The hyperfine ground state of an organic triplet with 24 nuclei

A spin 1, S₁, has H = Σ A S₁·I (model values, MHz) with 2 × ¹³C (I = 1/2, A = 40), 4 × ¹H (I = 1/2, A = 15), 4 × ¹⁴N (I = 1, A = 10), 4 × ¹³C (I = 1/2, A = 8), 2 × ¹H (I = 1/2, A = 5), 4 × ¹H (I = 1/2, A = 2), 2 × ¹H (I = 1/2, A = −12) and 2 × ¹H (I = 1/2, A = −50). Bound the lowest energy E₀.

Bounds are rounded outwards (lower ones down, upper ones up), term by term in the sums for δ and for the coupled state. Errors come from the printed bounds.

E₀ is at least the sum of the minima of H's parts, and for spins a ≤ b a dot product lies between −a(b+1) and ab. Nucleus by nucleus, E₀ ≥ −2×40×(1/2)×(1 + 1) − 4×15×(1/2)×(1 + 1) − 4×10×1×(1 + 1) − 4×8×(1/2)×(1 + 1) − 2×5×(1/2)×(1 + 1) − 4×2×(1/2)×(1 + 1) − 2×12×1×(1/2) − 2×50×1×(1/2) = −332.

Call the groups' total spins S₂ to S₉. A star of bonds has no sign problem, so by Perron–Frobenius the ground state has each at its largest size, K = 2×1/2 = 1 for S₂, 4×1/2 = 2 for S₃, 4×1 = 4 for S₄, 4×1/2 = 2 for S₅, 2×1/2 = 1 for S₆, 4×1/2 = 2 for S₇, 2×1/2 = 1 for S₈ and 2×1/2 = 1 for S₉. Lieb–Mattis gives its total spin, S = |1 + 2 + 4 + 2 + 1 + 2 − 1 − 1 − 1| = 9. The collinear state gives E₀ ≤ −1×(40×1 + 15×2 + 10×4 + 8×2 + 5×1 + 2×2 + 12×1 + 50×1) = −197, and group by group E₀ ≥ −40×1×(1 + 1) − 15×1×(2 + 1) − 10×1×(4 + 1) − 8×1×(2 + 1) − 5×1×(1 + 1) − 2×1×(2 + 1) − 12×1×1 − 50×1×1 = −277.

Slice the couplings into nested layers, each with one coupling to a sum of spins S(…):
  25 S₁·S₂ ≥ −25×1×(1 + 1) = −50
  5 S₁·S(2,3) ≥ −5×1×(3 + 1) = −20
  2 S₁·S(2,3,4) ≥ −2×1×(7 + 1) = −16
  3 S₁·S(2,3,4,5) ≥ −3×1×(9 + 1) = −30
  3 S₁·S(2…6) ≥ −3×1×(10 + 1) = −33
  2 S₁·S(2…7) ≥ −2×1×(12 + 1) = −26
  −12 S₁·S₈ ≥ −12×1×1 = −12
  −50 S₁·S₉ ≥ −50×1×1 = −50
So E₀ ≥ −237.

The negative couplings give at least −62, and the positive ones can be treated better. Split S₁ into 2 spins 1/2, and minimize each alone. For spin 1/2 and A > 0 the ground state has every group up and the central spin down, mixed with single flip-flops. Its energy is −ΣAK/2 − δ, where the secular equation reads δ = Σ A²K/(2ΣAK + 2δ − A). Here 2ΣAK = 270 and A²K = 40²×1 = 1600, 15²×2 = 450, 10²×4 = 400, 8²×2 = 128, 5²×1 = 25, 2²×2 = 8. The right side falls with δ, so upper and lower bounds alternate, starting from half the largest A:
  δ ≤ 20 gives δ ≥ 1600/270 + 450/295 + 400/300 + 128/302 + 25/305 + 8/308 ≥ 5.925 + 1.525 + 1.333 + 0.423 + 0.081 + 0.025 = 9.312
  δ ≥ 9.312 gives δ ≤ 1600/248.624 + 450/273.624 + 400/278.624 + 128/280.624 + 25/283.624 + 8/286.624 ≤ 6.44 + 1.65 + 1.44 + 0.46 + 0.09 + 0.03 = 10.11
  δ ≤ 10.11 gives δ ≥ 1600/250.22 + 450/275.22 + 400/280.22 + 128/282.22 + 25/285.22 + 8/288.22 ≥ 6.394 + 1.635 + 1.427 + 0.453 + 0.087 + 0.027 = 10.023
  δ ≥ 10.023 gives δ ≤ 1600/250.046 + 450/275.046 + 400/280.046 + 128/282.046 + 25/285.046 + 8/288.046 ≤ 6.399 + 1.637 + 1.429 + 0.454 + 0.088 + 0.028 = 10.035
So E₀ ≥ −62 − 2×(270/4 + 10.035) = −217.07.

From above, couple spins of sizes a and b to c (a ⊗ b → c), step by step. In a coupled state Sᵢ acts as gᵢS(X) (projection theorem), with g = 1 at first. Joining X to Y adds the energy G times the product S(X)·S(Y), where G = Σ A gᵢgⱼ over the bonds between them:
  Align S(1,9) to 2: g = 1/2, inner bonds −50×1 = −50.
  Align S(3,4,5) to 8: g = 1/4 for spin 2 and 1/2 for spin 4.
  Align S(6,7) to 3: g = 1/3 for spin 1 and 2/3 for spin 2.
  S(3,4,5) with S₈, 8 ⊗ 1 → 7: product (56 − 72 − 2)/2 = −9, G = 0, energy 0; g scales by (72 − 9)/56 = 9/8 and −1/8.
  S₂ with S(3,4,5,8), 1 ⊗ 7 → 8: product (72 − 2 − 56)/2 = 7, G = 0, energy 0; g scales by (2 + 7)/72 = 1/8 and 7/8.
  S(1,9) with S(2,3,4,5,8), 2 ⊗ 8 → 6: product (42 − 6 − 72)/2 = −18, G = 40×(1/8)×(1/2) + 15×(63/256)×(1/2) + 10×(63/128)×(1/2) + 8×(63/256)×(1/2) − 12×(−7/64)×(1/2) = 4325/512, energy < −152.05; g scales by (6 − 18)/42 = −2/7 and 9/7.
  S(1…5,8,9) with S(6,7), 6 ⊗ 3 → 9: product (90 − 42 − 12)/2 = 18, G = 5×(−1/7)×(1/3) + 2×(−1/7)×(2/3) = −3/7, energy −54/7.
So E₀ ≤ −50 − 152.05 − 54/7 < −209.76, with S = 9.

Diagonalizing 2161 states certifies −214.83 ≤ E₀ ≤ −214.82 MHz. Measured from the upper end, and relative to the 17.82 that it gains below the collinear state, the errors are 658% for nuclei, 349% for groups, 124% for layers, 13% for δ and 28% for the coupled state. At total Sᶻ = 9, ⟨Sᶻ⟩ ≈ −0.850 for S₁, 0.877 for S₂, 1.907 for S₃, 3.884 for S₄, 1.957 for S₅, 0.989 for S₆, 1.995 for S₇, −0.886 for S₈ and −0.873 for S₉.